Raising a lower bound with dressed operators: 5 electrons in 6 orbitals of H₂B···H···C≡CH with H1 1.39 Å from B and 1.28 Å from C5

The reacting complex H₂B···H···C≡CH, with H1 1.39 Å from B and 1.28 Å from C5, in a straight line. Bond lengths in Å: B–H3 1.16. We keep 5 electrons in 6 localized ROHF/6-31G* orbitals of the doublet, and freeze the other 16. Filled in the mean field: 1 = σ(B–H1–C5), 2 = σ(B–H3). Half filled: 3 = sp(B) − sp(C5). Empty: 4 = p(B), 5 = σ*(B–H3), 6 = σ*(B–H1–C5).

Let a_p and b_p remove an up and a down electron from orbital p, and E_pq = a_p†a_q + b_p†b_q. Then H = Σ h_pq E_pq + ½ Σ (pq|rs) (E_pq E_rs − δ_qr E_ps) is defined by these rounded integrals, with h_pq = h_qp and (pq|rs) = (qp|rs) = (rs|pq). Any others are set to zero. That can drop small repulsion integrals, apart from their mean field, which we add to h. With that and the rounding, this H is only a model of the active space. Energies are in millihartree.
h11 = −2184, h22 = −2066, h33 = −1786, h44 = −1623, h55 = −1234, h66 = −1275, h12 = −55, h13 = −115, h15 = −19, h16 = 131, h23 = −58, h25 = −76, h26 = −44, h35 = −33, h36 = −17, h56 = −45
(11|11) = 595, (11|22) = 246, (11|33) = 450, (11|44) = 289, (11|55) = 256, (11|66) = 578, (22|22) = 640, (22|33) = 329, (22|44) = 412, (22|55) = 589, (22|66) = 301, (33|33) = 457, (33|44) = 373, (33|55) = 342, (33|66) = 468, (44|44) = 481, (44|55) = 415, (44|66) = 346, (55|55) = 590, (55|66) = 313, (66|66) = 632
(12|12) = 4, (13|13) = 113, (14|14) = 8, (15|15) = 5, (16|16) = 121, (23|23) = 22, (24|24) = 37, (25|25) = 134, (26|26) = 11, (34|34) = 28, (35|35) = 24, (36|36) = 94, (45|45) = 28, (46|46) = 15, (56|56) = 11
(11|12) = 3, (11|13) = −46, (11|16) = −75, (11|23) = 35, (11|25) = 35, (11|26) = 6, (11|35) = −10, (11|36) = −90, (11|56) = 12, (22|13) = 69, (22|15) = 13, (22|23) = −30, (22|25) = −46, (22|26) = 11, (22|35) = 37, (22|36) = 80, (22|56) = 9, (33|12) = 9, (33|13) = 30, (33|16) = −11, (33|23) = 30, (33|25) = 54, (33|26) = 14, (33|35) = −9, (33|36) = 6, (33|56) = 4, (44|12) = 10, (44|13) = 83, (44|15) = −3, (44|16) = −6, (44|23) = 8, (44|25) = 71, (44|26) = 15, (44|35) = −5, (44|36) = 85, (44|56) = −4, (55|13) = 74, (55|15) = 8, (55|23) = −29, (55|25) = −55, (55|26) = 7, (55|35) = 26, (55|36) = 83, (66|12) = 7, (66|13) = 12, (66|15) = −3, (66|16) = −116, (66|23) = 33, (66|25) = 50, (66|26) = 9, (66|35) = −11, (66|36) = −55, (66|56) = 9
(12|13) = 12, (12|16) = −5, (12|23) = 7, (12|25) = 8, (12|26) = 5, (12|35) = 4, (12|36) = 7, (12|56) = 3, (13|15) = −5, (13|16) = −49, (13|23) = 4, (13|25) = 19, (13|26) = 10, (13|36) = 78, (13|56) = −4, (14|24) = 8, (14|34) = 14, (14|45) = 5, (14|46) = 8, (15|16) = 4, (15|23) = 3, (15|25) = −6, (15|26) = 3, (15|35) = 10, (15|36) = −3, (15|56) = 5, (16|23) = −4, (16|36) = 6, (23|25) = 25, (23|26) = 12, (23|35) = 5, (23|36) = −4, (23|56) = 8, (24|34) = 15, (24|45) = 28, (24|46) = 13, (25|26) = 8, (25|35) = −23, (25|36) = 21, (25|56) = −4, (26|35) = 9, (26|36) = 8, (26|56) = 7, (34|45) = 10, (34|46) = 19, (35|56) = 13, (36|56) = −7, (45|46) = 9

E₀ is the lowest energy of this finite-basis H for 5 electrons with total spin 1/2. ⟨H⟩ is linear in the moments γ_pq = ⟨E_pq⟩ and Γ(pq|rs) = ⟨E_pq E_rs⟩ − δ_qr γ_ps, the spin-free one- and two-electron reduced density matrices (RDMs). As H is real, we can take the state to be real, with γ_pq = γ_qp and Γ(pq|rs) = Γ(rs|pq) = Γ(qp|sr). Minimizing ⟨H⟩ over all values of the moments that meet a chosen set of necessary conditions is a semidefinite program, and gives a lower bound (the variational 2-RDM method, or bootstrap).

Our operators are the excitations E_pq, the triplet excitations M_pq = √6 b_p†a_q, the singlet pairs S_pq = b_q a_p + b_p a_q, the triplet pairs T_pq = √6 a_q a_p, the hole pairs S† and T†, and c_p = √2 a_p and c†. The square roots only clear fractions. Averaging a state over all directions of its spin leaves γ and Γ unchanged, so we always do so, for trial states too. Then γ and Γ determine the averages of our operators' products. Normal ordering gives
⟨M_pq†M_rs⟩ = 3δ_pr γ_qs − Γ(qp|rs) − 2Γ(qs|rp)
⟨S_pq†S_rs⟩ = Γ(pr|qs) + Γ(ps|qr)
⟨T_pq†T_rs⟩ = Γ(pr|qs) − Γ(ps|qr)
For holes, add 2δ_pq w_rs + 2δ_rs w_pq − δ_ps w_rq − δ_rq w_ps to each Γ(pq|rs), where w = δ − γ.

The N-representability conditions that we impose are:
- Sum rules, two for the number of electrons and one for the total spin: Σ γ_pp = 5, Σ_r Γ(pq|rr) = 4γ_pq and Σ Γ(pq|qp) = −4.
- Box bounds: 0 ≤ γ_pp ≤ 2, 0 ≤ Γ(pp|qq) ≤ 4, and any other γ is within ±1 and Γ within ±2.
- ⟨A†A⟩ ≥ 0 for each single operator A above.
- The square O†O has ⟨O†O⟩ ≥ 0 for every real combination O of the operators in a chosen basis, so that their moment matrix ⟨A†B⟩ is positive semidefinite. It has a block for each type of operator, and the constant 1 counts as type E. Complete blocks give the P (S, T), Q (S†, T†) and G (E, M) conditions.

This H is small enough to diagonalize, so we do that first. To make a trial state, we take the main kets of the exact lowest state, and optimize and round their amplitudes. This trial state, which we don't normalize, gives an upper bound. In its kets, pq creates the singlet pair a_p†b_q† + a_q†b_p†, pp creates a_p†b_p†, and a lone p creates a_p†.
ψ = 100|11 22 3⟩ − 8|11 55 3⟩ + 7|22 36 1⟩ − 6|22 66 3⟩ + 3|11 44 2⟩ − 3|11 44 3⟩ + 3|16 22 3⟩ − 3|22 33 6⟩ + 2|11 33 5⟩ − 2|11 55 2⟩ − 2|22 33 1⟩ + |11 56 2⟩ + |12 44 3⟩ + |22 44 1⟩ + |25 33 1⟩ + |26 33 1⟩
Its energy is U ≈ −6683.692, and its correlation energy, counted from its first ket, is 32. The orbitals hold 1.98, 1.98, 1.00, 0.00, 0.01 and 0.02 electrons, each rounded separately. By the gap we mean U minus the lower bound, and by a gain or loss a rise or fall of the lower bound. We also solve with complete blocks beforehand, and use that bound and E₀ to judge our progress and decide when to stop.

We start with these operators in the basis:
Complete blocks: E, T†
The bound is then −6756.4.

The solver's cost grows with the size of the moment matrix, so here we add dressed operators: fixed combinations of up to 8 terms, each of which takes only one row. To find candidates, we take the matrix that each block would have if it were complete, as 1 − θ times its value at the minimizer plus θ times its value in ψ. We search it for small submatrices with a negative eigenvalue, and round the lowest eigenvectors of the most promising. There are three ways to use each: imposing only its own square, adding it to the basis as one operator, so that it can mix with the others in its block, and adding each of its terms separately. Each way includes the one before. At each step we try each candidate as one operator, and keep the one that gains most. Afterwards we compare the three ways for the winner and a random sample of the others. Choices are made before rounding, and ties or very near ties are broken arbitrarily. Gains, losses and computed bounds follow from the rounded gaps, so a very small gain or loss shows as zero. Moments, matrix entries, weights and other diagnostics are each rounded from unrounded values, so they can disagree in the last digits, or show as zero when small. Numbers are computed in floating point unless they are called proved. Proved bounds are rounded outwards, and the windows between them come from the printed numbers, as do percentages. By the minimizer we mean the optimal moments, taken near their analytic centre if they aren't unique.

The dual solution is a certificate: it writes ⟨H⟩ as the bound plus nonnegative terms, such as weighted squares. A term's slack is its value in ψ, so the slacks add up to the gap and show where the bound, or ψ, falls short. In a tight certificate, an operator's square can therefore have a large weight only if the operator nearly annihilates ψ. A certificate's split into squares isn't unique, so squares that we quote in different places can come from different splits. If a square averages to −v at the minimizer, forcing it up to zero should raise the bound by about kv²/2, where k is its stiffness. A new operator often gains more than that, since it allows other squares too. One extra solve gives the stiffness of every square: 1/k = gᵀ(∇²Φ)⁻¹g, where g is the gradient of that average with respect to the independent moments, and Φ = −μ Σ log det is the interior-point solver's barrier, summed over the blocks and scalar inequalities, at the central path's point with μ = gap/200.

Step 1. The gap is 72.7. We try 17 candidates, and show 5.
Slack in each block or other part of the certificate, leaving out any that rounds to zero: box bounds 1, single operators 8, E 63, T† 1.
Terms with most slack, taking at most one from each block: the square of E13 − 0.75 E16 + 0.47 E36 + 0.34 E31 + … with weight 165 has 18.
The off-diagonal moments that lower the minimizer's energy most, relative to ψ, are Γ(13|13) = −0.27 (0.00 in ψ; coefficient 113 in ⟨H⟩, counting every term with this moment), Γ(16|16) = −0.35 (−0.12 in ψ; coefficient 121 in ⟨H⟩) and Γ(25|25) = −0.34 (−0.16 in ψ; coefficient 134 in ⟨H⟩).
The minimizer has Γ(25|52) = 0.033 (0.000 in ψ; coefficient 134 in ⟨H⟩) and Γ(26|53) = 0.014 (0.000 in ψ; coefficient 18 in ⟨H⟩). For A = T25, B = T36 and C = T35,
⟨A†A⟩ = Γ(22|55) − Γ(25|52) = 0
⟨A†B⟩ = Γ(23|56) − Γ(26|53) = −0.018, ⟨B†B⟩ = Γ(33|66) − Γ(36|63) = 0
⟨A†C⟩ = Γ(23|55) − Γ(25|53) = 0.020, ⟨B†C⟩ = Γ(33|56) − Γ(35|63) = 0.020, ⟨C†C⟩ = Γ(33|55) − Γ(35|53) = 0.01
So O = A + B − 0.8C has ⟨O†O⟩ = −0.094, against 0.023 in ψ.
θ | O | ⟨O†O⟩ | in ψ | k | kv²/2 | gain from its square | as one operator | as separate terms
0 | M13 + 0.6 M36 − 0.3 M31 | −0.46 | 0.26 | 33 | 3.5 | 5.3 | 5.3 | 8.9
0 | S33 + 0.7 S44 + 0.7 S66 + 0.6 S55 + 0.3 S11 + 0.3 S22 | −2.2 | 0.48 | 4.7 | 11 | 12.9 | 12.9 | 30.2
0 | S66 + 0.9 S33 + 0.3 S11 | −1.0 | 0.24 | 21 | 11 | 11.5 | 11.5 | 15.5
0 | S33 + S66 | −0.69 | 0.022 | 25 | 6.0 | 6.5 | 6.5 | 6.5
0 | T25 + T36 − 0.8 T35 | −0.094 | 0.023 | 37 | 0.2 | 0.4 | 0.4 | 1.1
We keep S33 + 0.7 S44 + 0.7 S66 + 0.6 S55 + 0.3 S11 + 0.3 S22. Since S55 takes an electron from the nearly empty σ*(B–H3), it nearly annihilates ψ, and its square averages to only 0.027 there.

Step 2. The gap is 59.8. We try 18 candidates, and show 5.
The minimizer has Γ(16|16) = −0.31 (−0.12 in ψ; coefficient 121 in ⟨H⟩), Γ(11|11) = 1.91 and Γ(66|66) = 0. For O = S66 + 0.2 S11,
⟨O†O⟩ = 2Γ(66|66) + 0.08Γ(11|11) + 0.8Γ(16|16) = 0.000 + 0.153 − 0.248 = −0.095, against 0.078 in ψ.
θ | O | ⟨O†O⟩ | in ψ | k | kv²/2 | gain from its square | as one operator | as separate terms
0 | M13 + 0.8 M36 + 0.7 M25 − 0.3 M31 − 0.2 M63 − 0.1 M52 | −0.74 | 0.33 | 12 | 3.3 | 6.0 | 6.0 | 16.3
0.7 | M13 + M25 + M36 − 0.1 M31 − 0.1 M52 − 0.1 M63 | −0.78 | 0.054 | 13 | 4.0 | 9.2 | 9.2 | 16.3
0 | S33 + 0.8 S66 − 0.7 S44 − 0.6 S55 + 0.2 S11 − 0.2 S22 | −1.3 | 0.17 | 5.1 | 4.3 | 6.6 | 6.6 | 17.3
0 | S66 + 0.2 S11 | −0.10 | 0.078 | 550 | 2.8 | 2.7 | 3.6 | 6.5
0.7 | T25 + 0.3 T16 − 0.3 T35 − 0.1 T36 + 0.1 T56 | −0.013 | 0.0017 | 1100 | 0.1 | 0.2 | 0.2 | 0.5
We keep M13 + M25 + M36 − 0.1 M31 − 0.1 M52 − 0.1 M63. To see why M25 and M52 go together, note that M25|11 55 3⟩ = −M52|11 22 3⟩. These kets have amplitudes −8 and 100 in ψ, so they cancel in M25 − 0.08 M52. Its square averages to 0.0031 in ψ, against 0.040 for M25 alone.

Step 3. The gap is 50.6. We try 16 candidates, and show 6.
Slack by part: box bounds 1, single operators 8, E 36, M 1, S 4, T† 1.
Terms with most slack: the square of E16 − 0.64 E13 − 0.37 E36 − 0.22 E31 + … with weight 230 has 11; the square of S33 + 0.7 S44 + 0.7 S66 + 0.6 S55 + … with weight 8.1 has 3.9.
Off the diagonal, the energy is lowered most by Γ(16|16) = −0.29 (−0.12 in ψ; coefficient 121 in ⟨H⟩), Γ(25|25) = −0.29 (−0.16 in ψ; coefficient 134 in ⟨H⟩) and Γ(13|13) = −0.15 (0.00 in ψ; coefficient 113 in ⟨H⟩).
The minimizer has Γ(25|25) = −0.29 (−0.16 in ψ; coefficient 134 in ⟨H⟩), Γ(55|55) = 0 (0.013 in ψ) and Γ(22|22) = 1.90. For O = S55 + 0.1 S22,
⟨O†O⟩ = 2Γ(55|55) + 0.02Γ(22|22) + 0.4Γ(25|25) = 0.000 + 0.038 − 0.116 = −0.078, against 0.0036 in ψ.
θ | O | ⟨O†O⟩ | in ψ | k | kv²/2 | gain from its square | as one operator | as separate terms
0 | M16 − 0.1 M61 | −0.12 | 0.027 | 1100 | 7.9 | 6.7 | 6.7 | 6.8
0.7 | M25 − 0.1 M52 | −0.11 | 0.006 | 780 | 4.7 | 5.5 | 6.8 | 6.8
0 | S44 − 0.7 S33 + 0.7 S55 − 0.6 S66 + 0.3 S13 − 0.2 S11 + 0.2 S22 | −0.89 | 0.22 | 3.5 | 1.4 | 2.8 | 3.3 | 14.9
0.7 | S33 − 0.9 S44 + 0.7 S66 | −0.45 | 0.023 | 5.5 | 0.6 | 0.6 | 0.6 | 3.4
0 | S55 + 0.1 S22 | −0.078 | 0.0036 | 1200 | 3.7 | 4.1 | 4.1 | 4.3
0 | T36 + 0.9 T25 − 0.7 T35 + 0.1 T13 | −0.12 | 0.031 | 40 | 0.3 | 0.3 | 0.3 | 0.8
We keep M25 − 0.1 M52. Since M25 takes an electron from the nearly empty σ*(B–H3), it nearly annihilates ψ, and its square averages to only 0.040 there.

Step 4. The gap is 43.8. We try 17 candidates, and show 5.
The minimizer has Γ(16|16) = −0.30 (−0.12 in ψ; coefficient 121 in ⟨H⟩), Γ(11|66) = 0.027 (0.008 in ψ), Γ(16|61) = 0.027 (−0.007 in ψ; coefficient 121 in ⟨H⟩), γ11 = 1.96 and γ66 = 0.027. For O = M16 − 0.1 M61,
⟨O†O⟩ = [3γ66 − 2Γ(11|66) − Γ(16|61)] + 0.01[3γ11 − 2Γ(11|66) − Γ(16|61)] + 0.6Γ(16|16) = 0.000 + 0.058 − 0.180 = −0.122, against 0.027 in ψ.
θ | O | ⟨O†O⟩ | in ψ | k | kv²/2 | gain from its square | as one operator | as separate terms
0 | M16 − 0.1 M61 | −0.12 | 0.027 | 1100 | 7.9 | 6.7 | 6.9 | 7.0
0 | M16 − 0.3 M13 − 0.2 M61 + 0.1 M31 − 0.1 M33 | −0.22 | 0.14 | 150 | 3.6 | 5.3 | 5.8 | 11.2
0.7 | M16 − 0.2 M13 + 0.1 M31 − 0.1 M33 − 0.1 M61 | −0.20 | 0.029 | 340 | 6.8 | 8.7 | 9.3 | 11.2
0.7 | S44 − 0.5 S33 + 0.5 S36 + 0.5 S55 + 0.2 S13 + 0.1 S22 | −0.43 | 0.020 | 9.1 | 0.8 | 1.7 | 2.1 | 7.1
0.7 | S44 − 0.8 S33 + 0.6 S36 + 0.2 S13 | −0.37 | 0.022 | 6.2 | 0.4 | 0.5 | 1.2 | 4.7
We keep M16 − 0.2 M13 + 0.1 M31 − 0.1 M33 − 0.1 M61. Note that M16|22 66 3⟩ = −M61|11 22 3⟩. These kets have amplitudes −6 and 100 in ψ, so they cancel in M16 − 0.06 M61. Its square averages to 0.018 in ψ, against 0.038 for M16 alone.

Step 5. The gap is 34.5. We try 19 candidates, and show 5.
Off the diagonal, the energy is lowered most by Γ(13|13) = −0.16 (0.00 in ψ; coefficient 113 in ⟨H⟩), Γ(22|36) = −0.08 (−0.01 in ψ; coefficient 160 in ⟨H⟩) and Γ(16|16) = −0.21 (−0.12 in ψ; coefficient 121 in ⟨H⟩).
The minimizer has Γ(11|44) = 0.20 (0.01 in ψ) and Γ(14|34) = −0.17 (−0.01 in ψ; coefficient 28 in ⟨H⟩). For A = M14, B = M24 and C = M43,
⟨A†A⟩ = 3γ44 − 2Γ(11|44) − Γ(14|41) = 0.02
⟨A†B⟩ = −2Γ(12|44) − Γ(14|42) = −0.03, ⟨B†B⟩ = 3γ44 − 2Γ(22|44) − Γ(24|42) = 0.07
⟨A†C⟩ = −3Γ(14|34) = 0.51, ⟨B†C⟩ = −3Γ(24|34) = 0.24, ⟨C†C⟩ = 3γ33 − 2Γ(33|44) − Γ(34|43) = 2.72
So O = A + 0.5B − 0.2C has ⟨O†O⟩ = −0.14, against 0.10 in ψ.
θ | O | ⟨O†O⟩ | in ψ | k | kv²/2 | gain from its square | as one operator | as separate terms
0 | M14 + 0.5 M24 − 0.2 M43 | −0.14 | 0.10 | 27 | 0.3 | 0.3 | 0.3 | 0.3
0.7 | S33 − 0.9 S44 + 0.7 S66 | −0.43 | 0.023 | 4.5 | 0.4 | 0.4 | 0.5 | 2.8
0.7 | S44 − 0.8 S33 − 0.6 S66 + 0.4 S55 + 0.2 S13 − 0.1 S11 + 0.1 S22 | −0.67 | 0.049 | 5.1 | 1.1 | 1.3 | 1.8 | 6.5
0 | S44 + 0.1 S22 | −0.075 | 0.024 | 500 | 1.4 | 1.9 | 2.1 | 2.6
0 | T25 + 0.8 T16 + 0.7 T36 + 0.6 T26 + 0.1 T13 | −0.070 | 0.056 | 65 | 0.2 | 0.2 | 0.2 | 0.8
We keep S44 + 0.1 S22.

Step 6. The gap is 32.4. We try 17 candidates, and show 4.
The minimizer has Γ(22|56) = −0.025 (0.000 in ψ; coefficient 18 in ⟨H⟩), Γ(25|62) = 0.010 (0.000 in ψ; coefficient 16 in ⟨H⟩), Γ(22|55) = 0.004, Γ(22|66) = 0.027, Γ(25|52) = 0.004 and Γ(26|62) = 0.004. For O = T25 + 0.7 T26,
⟨O†O⟩ = [Γ(22|55) − Γ(25|52)] + 0.49[Γ(22|66) − Γ(26|62)] + 1.4[Γ(22|56) − Γ(25|62)] = 0.000 + 0.011 − 0.049 = −0.038, against 0.023 in ψ.
θ | O | ⟨O†O⟩ | in ψ | k | kv²/2 | gain from its square | as one operator | as separate terms
0 | M26 + 0.9 M23 − 0.2 M32 − 0.1 M62 | −0.27 | 0.20 | 15 | 0.5 | 0.5 | 0.5 | 1.6
0.7 | M26 + 0.6 M23 − 0.05 M32 | −0.12 | 0.017 | 91 | 0.7 | 0.3 | 0.5 | 1.4
0 | S44 + 0.8 S55 + 0.5 S13 | −0.27 | 0.27 | 11 | 0.4 | 0.6 | 1.7 | 2.8
0 | T25 + 0.7 T26 | −0.038 | 0.023 | 130 | 0.1 | 0.1 | 0.1 | 0.3
We keep S44 + 0.8 S55 + 0.5 S13.

Step 7. The gap is 30.7. We try 15 candidates, and show 5.
Slack by part: single operators 2.3, E 19.1, M 4.1, S 4.0, T† 1.2.
The minimizer has Γ(13|13) = −0.15 (0.00 in ψ; coefficient 113 in ⟨H⟩), γ11 = 1.957, γ33 = 0.93, Γ(11|11) = 1.95 and Γ(33|33) = 0. For O = S11† + 0.7 S33†,
⟨O†O⟩ = [4 − 4γ11 + 2Γ(11|11)] + 0.49[4 − 4γ33 + 2Γ(33|33)] + 2.8Γ(13|13) = 0.07 + 0.14 − 0.42 = −0.21, against 0.021 in ψ.
θ | O | ⟨O†O⟩ | in ψ | k | kv²/2 | gain from its square | as one operator | as separate terms
0.7 | M36 − 0.5 M44 − 0.4 M65 | −0.13 | 0.020 | 43 | 0.4 | 0.4 | 1.1 | 1.7
0.7 | S34 + S46 | −0.20 | 0.001 | 65 | 1.3 | 1.3 | 1.3 | 1.3
0.7 | S11† + 0.8 S33† + 0.5 S22† + 0.1 S66† | −0.45 | 0.022 | 15 | 1.5 | 1.8 | 1.8 | 2.3
0 | S11† + 0.7 S33† | −0.21 | 0.021 | 25 | 0.6 | 0.8 | 0.8 | 0.9
0 | T45 − 0.9 T46 + 0.2 T34 + 0.1 T24 | −0.066 | <0.0001 | 57 | 0.1 | 0.1 | 0.1 | 0.1
We keep S11† + 0.8 S33† + 0.5 S22† + 0.1 S66†. Note that S11†|22 66 3⟩ = S66†|11 22 3⟩. These kets have amplitudes −6 and 100 in ψ, so they cancel in S11† + 0.06 S66†. Its square averages to 0.0037 in ψ, against 0.018 for S11† alone.

Step 8. The gap is 28.88. We try 17 candidates, and show 5.
Terms with most slack: the square of E13 + 0.94 E36 + 0.57 E25 + 0.49 + … with weight 144 has 4.0; the square of S44 + 0.53 S55 + 0.44 S33 + 0.31 S66 + … with weight 18 has 2.2; the square of M16 − 0.34 M13 − 0.14 M36 + 0.11 M31 + … with weight 66 has 2.2.
The minimizer has Γ(22|56) = −0.023 (0.000 in ψ; coefficient 18 in ⟨H⟩), Γ(25|62) = 0.011 (0.000 in ψ; coefficient 16 in ⟨H⟩), Γ(26|62) = 0.007 (−0.015 in ψ; coefficient 11 in ⟨H⟩), Γ(22|55) = 0.004, Γ(22|66) = 0.028 and Γ(25|52) = 0.004. For O = T25 + 0.7 T26,
⟨O†O⟩ = [Γ(22|55) − Γ(25|52)] + 0.49[Γ(22|66) − Γ(26|62)] + 1.4[Γ(22|56) − Γ(25|62)] = 0.000 + 0.010 − 0.048 = −0.038, against 0.023 in ψ.
θ | O | ⟨O†O⟩ | in ψ | k | kv²/2 | gain from its square | as one operator | as separate terms
0 | M36 + 0.6 M23 + 0.5 M26 − 0.4 M44 − 0.4 M65 + 0.1 M33 − 0.1 M62 | −0.25 | 0.12 | 15 | 0.47 | 0.56 | 1.63 | 4.29
0 | S33 + 0.9 S66 + 0.3 S56 + 0.1 S11 | −0.29 | 0.017 | 22 | 0.93 | 1.29 | 1.70 | 2.05
0.7 | S11† − 0.8 S22† + 0.6 S12† − 0.6 S13† + 0.6 S33† − 0.2 S36† − 0.1 S55† + 0.1 S66† | −0.27 | 0.024 | 6.0 | 0.22 | 0.35 | 0.60 | 2.88
0 | T25 + 0.7 T26 | −0.038 | 0.023 | 110 | 0.08 | 0.21 | 0.21 | 0.33
0.7 | T46 − 0.9 T45 | −0.039 | 0 | 49 | 0.04 | 0.07 | 0.07 | 0.07
We keep S33 + 0.9 S66 + 0.3 S56 + 0.1 S11. Note that S66|22 66 3⟩ = S11|11 22 3⟩. These kets have amplitudes −6 and 100 in ψ, so they cancel in S66 + 0.06 S11. Its square averages to 0.00013 in ψ, against 0.014 for S66 alone.

Step 9. The gap is 27.18. We try 14 candidates, and show 5.
The minimizer has Γ(22|56) = −0.028 (0.000 in ψ; coefficient 18 in ⟨H⟩) and Γ(23|56) = −0.011 (0.000 in ψ; coefficient 16 in ⟨H⟩). For A = T25, B = T26, C = T36 and D = T16,
⟨A†A⟩ = Γ(22|55) − Γ(25|52) = 0
⟨A†B⟩ = Γ(22|56) − Γ(25|62) = −0.038, ⟨B†B⟩ = Γ(22|66) − Γ(26|62) = 0.02
⟨A†C⟩ = Γ(23|56) − Γ(26|53) = −0.014, ⟨B†C⟩ = Γ(23|66) − Γ(26|63) = 0.002, ⟨C†C⟩ = Γ(33|66) − Γ(36|63) = 0
⟨A†D⟩ = Γ(12|65) − Γ(15|62) = −0.010, ⟨B†D⟩ = Γ(12|66) − Γ(16|62) = −0.001, ⟨C†D⟩ = Γ(13|66) − Γ(16|63) = −0.010, ⟨D†D⟩ = Γ(11|66) − Γ(16|61) = 0
So O = A + 0.6B + 0.6C + 0.5D has ⟨O†O⟩ = −0.070, against 0.029 in ψ.
θ | O | ⟨O†O⟩ | in ψ | k | kv²/2 | gain from its square | as one operator | as separate terms
0 | M36 − 0.5 M44 − 0.4 M65 + 0.3 M11 − 0.3 M56 + 0.1 M63 | −0.19 | 0.055 | 25 | 0.45 | 0.72 | 1.94 | 3.46
0.7 | M36 − 0.6 M44 + 0.5 M25 − 0.3 M15 − 0.05 M52 | −0.18 | 0.014 | 36 | 0.58 | 0.63 | 1.33 | 3.05
0 | S22† + 0.5 S13† + 0.3 S36† + 0.1 S35† + 0.1 S44† + 0.1 S55† | −0.16 | 0.087 | 56 | 0.72 | 0.81 | 0.81 | 1.87
0 | S22† + 0.5 S13† + 0.3 S36† + 0.1 S44† + 0.1 S55† | −0.14 | 0.085 | 57 | 0.56 | 0.66 | 0.67 | 1.58
0 | T25 + 0.6 T26 + 0.6 T36 + 0.5 T16 | −0.070 | 0.029 | 99 | 0.24 | 0.41 | 0.41 | 0.75
We keep M36 − 0.5 M44 − 0.4 M65 + 0.3 M11 − 0.3 M56 + 0.1 M63.

Step 10. The gap is 25.24. We try 19 candidates, and show 5.
Off the diagonal, the energy is lowered most by Γ(22|36) = −0.06 (−0.01 in ψ; coefficient 160 in ⟨H⟩), Γ(13|13) = −0.07 (0.00 in ψ; coefficient 113 in ⟨H⟩) and Γ(16|16) = −0.18 (−0.12 in ψ; coefficient 121 in ⟨H⟩).
The minimizer has Γ(22|23) = 0.026 (−0.001 in ψ; coefficient −60 in ⟨H⟩) and γ33 = 0.95 (1.00 in ψ). For A = M23, B = M22 and C = M62,
⟨A†A⟩ = 3γ33 − 2Γ(22|33) − Γ(23|32) = 0.02
⟨A†B⟩ = 3γ23 − 3Γ(22|23) = −0.059, ⟨B†B⟩ = 3γ22 − 3Γ(22|22) = 0
⟨A†C⟩ = −3Γ(23|26) = 0.41, ⟨B†C⟩ = −3Γ(22|26) = −0.01, ⟨C†C⟩ = 3γ22 − 2Γ(22|66) − Γ(26|62) = 5.86
So O = A + 0.9B − 0.1C has ⟨O†O⟩ = −0.11, against 0.093 in ψ.
θ | O | ⟨O†O⟩ | in ψ | k | kv²/2 | gain from its square | as one operator | as separate terms
0 | M23 + 0.9 M22 + 0.5 M12 + 0.4 M21 + 0.4 M36 + 0.1 M32 − 0.1 M62 | −0.25 | 0.13 | 4.9 | 0.15 | 0.28 | 0.36 | 2.55
0 | M23 + 0.9 M22 − 0.1 M62 | −0.11 | 0.093 | 10 | 0.06 | 0.12 | 0.27 | 0.48
0.7 | M22 + 0.5 M23 + 0.4 M66 | −0.077 | 0.017 | 21 | 0.06 | 0.14 | 0.22 | 0.64
0 | S44 − 0.7 S55 + 0.4 S56 + 0.3 S23 + 0.1 S12 | −0.19 | 0.059 | 35 | 0.63 | 0.93 | 1.17 | 2.39
0 | T25 + 0.7 T36 + 0.6 T26 + 0.5 T16 + 0.1 T13 | −0.072 | 0.047 | 68 | 0.18 | 0.35 | 0.35 | 0.90
We keep S44 − 0.7 S55 + 0.4 S56 + 0.3 S23 + 0.1 S12.

With 10 dressed operators, the bound is −6707.76 and the gap is 24.07. We stop here to keep the program small. The operators' squares alone would leave a gap of 29.90, and their separate terms (27 operators) would leave 18.38.
For comparison, a greedy search with up to 10 plain operators picks these, with the gap after each: S11, S33 and S66 → 57.2; S22, S44 and S55 → 42.5; S13 → 40.0; S36 → 37.1; S16 → 33.7; S23 → 31.3.

Completing every block, which gives all of P, Q and G, would leave a gap of 8.25. Adding the T1 and T2 conditions as well, ⟨O†O + OO†⟩ ≥ 0 for every cubic O, would leave 1.936.

The sum-of-squares certificate for the conditions that we chose, rounded to rational numbers and verified in exact arithmetic, proves E₀ ≥ −6707.77. These are some of its main squares:
weight | operator | slack
391 | E25 − 0.25 E55 − 0.23 E22 + 0.53 + … | 1.5
246 | E16 − 0.33 E66 − 0.21 E13 + 0.23 + … | 1.1
206 | E22 + 0.86 E55 + 0.43 E44 − 1.37 + … | 0.8
170 | E36 + 0.76 E13 − 0.42 E11 + 0.81 + … | 2.2
84 | E24 + 0.31 E45 + 0.26 E54 + 0.17 E34 + … | 1.3
49 | E13 + 0.4 E66 + 0.24 E65 − 0.32 + … | 1.0
The sum E22 + E55 counts the electrons in σ(B–H3) and σ*(B–H3) together, and that number fluctuates much less than its parts: its variance is 0.0056 in ψ, against 0.027 for E55 alone.

With the trial state, we have proved −6707.77 ≤ E₀ ≤ −6683.69, a window of 24.08, or 75% of ψ's correlation energy. Our earlier diagonalization gave E₀ ≈ −6684.93, so the lower bound is off by 22.84 and the upper by 1.24.